One electron on the bare nuclei of C₂HClFN (SMILES N#CC(F)Cl)

The 6 nuclei of C₂HClFN are fixed by this idealized Z-matrix, in bohr and degrees:
N1
C2 N1 2.2
C3 C2 2.75 N1 180
F4 C3 2.55 C2 110
Cl5 C3 3.35 C2 110 F4 −120
H6 C3 2.05 C2 112 F4 120
One nonrelativistic electron in ℝ³ has H = −½Δ − Σ Zᵢ/rᵢ in atomic units. We enclose the deepest levels of this ion, C₂HClFN⁴⁵⁺.

Bounds are rounded outwards (lower ones down, upper ones up). Percentages come from the printed numbers.

Near a nucleus Z, the other 5 attract by Φ + U₁ + U₂ + …, where the multipole Uₗ has the angular mean square (Mₗrˡ)²/(2l+1), so M₁ is the field. Its 1s level should be near e = −Z²/2 − Φ. Distances are shown rounded, but all sums use them unrounded.
F4: Φ = 7/6.30 + 6/4.34 + 6/2.55 + 17/4.82 + 1/3.73 ≈ 8.638, so e ≈ −49.138. The fields, 0.92 from C3, 0.73 from Cl5, 0.32 from C2, 0.18 from N1 and 1 more, combine to M₁ = 1.95; M₂ = 0.479 and M₃ = 0.144.
Cl5: Φ = 7/6.86 + 6/5.01 + 6/3.35 + 9/4.82 + 1/4.43 ≈ 6.101, so e ≈ −150.601. The fields, 0.53 from C3, 0.39 from F4, 0.24 from C2, 0.15 from N1 and 1 more, combine to M₁ = 1.24; M₂ = 0.259 and M₃ = 0.058.

Cutting space into disjoint balls and their exterior, with Neumann conditions, lowers every level. For a nucleus alone in a ball of radius d, the slopes of hydrogen's regular s and p solutions at Zd give floors, in units of Z²: Cl (d = 0.9) has its first two levels above −0.501×289 and −0.126×289; F (d = 1.1) has its first two levels above −0.501×81 and −0.142×81; N (d = 0.7) has no level under −0.508×49; C (d = 0.7) has no level under −0.522×36; H (d = 0.5) has no level under −3.056. In Cl5's ball the others attract by at most Σ Z/(distance − 0.9) ≈ 7/5.96 + 6/4.11 + 6/2.45 + 9/3.92 + 1/3.53, which rounds up to 7.7. The exterior's potential is harmonic, so it is lowest on some ball's surface. For each ball, here are that attraction, the floors under its first two levels, and the floor under the potential on its surface.
ball | others | first | second | surface
N1 | 10.0 | −34.9 | – | −20.0
C2 | 14.4 | −33.2 | – | −23.0
C3 | 16.6 | −35.4 | – | −25.2
F4 | 12.3 | −52.9 | −23.9 | −20.5
Cl5 | 7.7 | −152.5 | −44.2 | −26.6
H6 | 14.0 | −17.1 | – | −16.0
So at most 2 levels lie under ρ = −44.2, set by Cl5's second level, and the ground energy is at least −152.5, against −1058 for the united atom. The balls tried give no ρ a full hartree above the 1s levels of C and N, so those aren't enclosed.

With that count, Temple's lower bound lies about σ²/(−44.2 − e) under the energy of a trial function with variance σ². A plain 1s has σ² ≈ M₁²/Z² + 9M₂²/2Z⁴ + 45M₃²/Z⁶. The factor 1 + Σ Uₗ(1/(lZ²) + r/((l+1)Z)), over l ≤ L, cancels those multipoles and gains about 9M₁²/4Z⁴ + 15M₂²/2Z⁶ + 525M₃²/8Z⁸.
F4: σ² ≈ 1.95²/81 + 0.479²/1458 + 0.144²/11810 ≈ 0.047, and with every remainder bounded it is at most 0.048, costing 0.048/4.94 = 0.0097. Polarizing gains 0.0013 + 3.2×10⁻⁶ + 3.2×10⁻⁸, and leaves σ² ≤ 0.00023, 1.6×10⁻⁵, 1.3×10⁻⁵ for L = 1, 2, 3.
Cl5: σ² ≈ 1.24²/289 + 0.259²/18560 + 0.058²/536390 ≈ 0.0053, and with every remainder bounded it is at most 0.0054, costing 0.0054/106 = 5.1×10⁻⁵. Polarizing gains 4.1×10⁻⁵ + 2.1×10⁻⁸ + 3.2×10⁻¹¹, and leaves σ² ≤ 3.9×10⁻⁶, 2.0×10⁻⁸, 1.3×10⁻⁸ for L = 1, 2, 3.

Lehmann's method treats the 2 functions together: if (H−λ)(H−ρ) is negative on the span of m of them, m levels lie between λ and ρ. Terms between sites are bounded by Cauchy–Schwarz. This and Ritz's upper bounds take 0.2 s of interval arithmetic. The table has each level's enclosure without polarization, its widths before rounding as L grows, and the best enclosure.
level | near | L=0 | widths at L=1, 2, 3 | best | width/Φ
1 | Cl5 | [−150.600658, −150.600606] | 4×10⁻⁸, 2×10⁻¹⁰, 1×10⁻¹⁰ | [−150.600648406, −150.600648405] | 2×10⁻⁸%
2 | F4 | [−49.1480, −49.1384] | 5×10⁻⁵, 3×10⁻⁶, 2×10⁻⁶ | [−49.139773, −49.139770] | 3×10⁻⁵%

To more digits F4's e is in [−49.1384641, −49.1384640], so level 2 lies between 0.00130 and 0.00131 below it. The balls' −152.5 was 1.3% too low.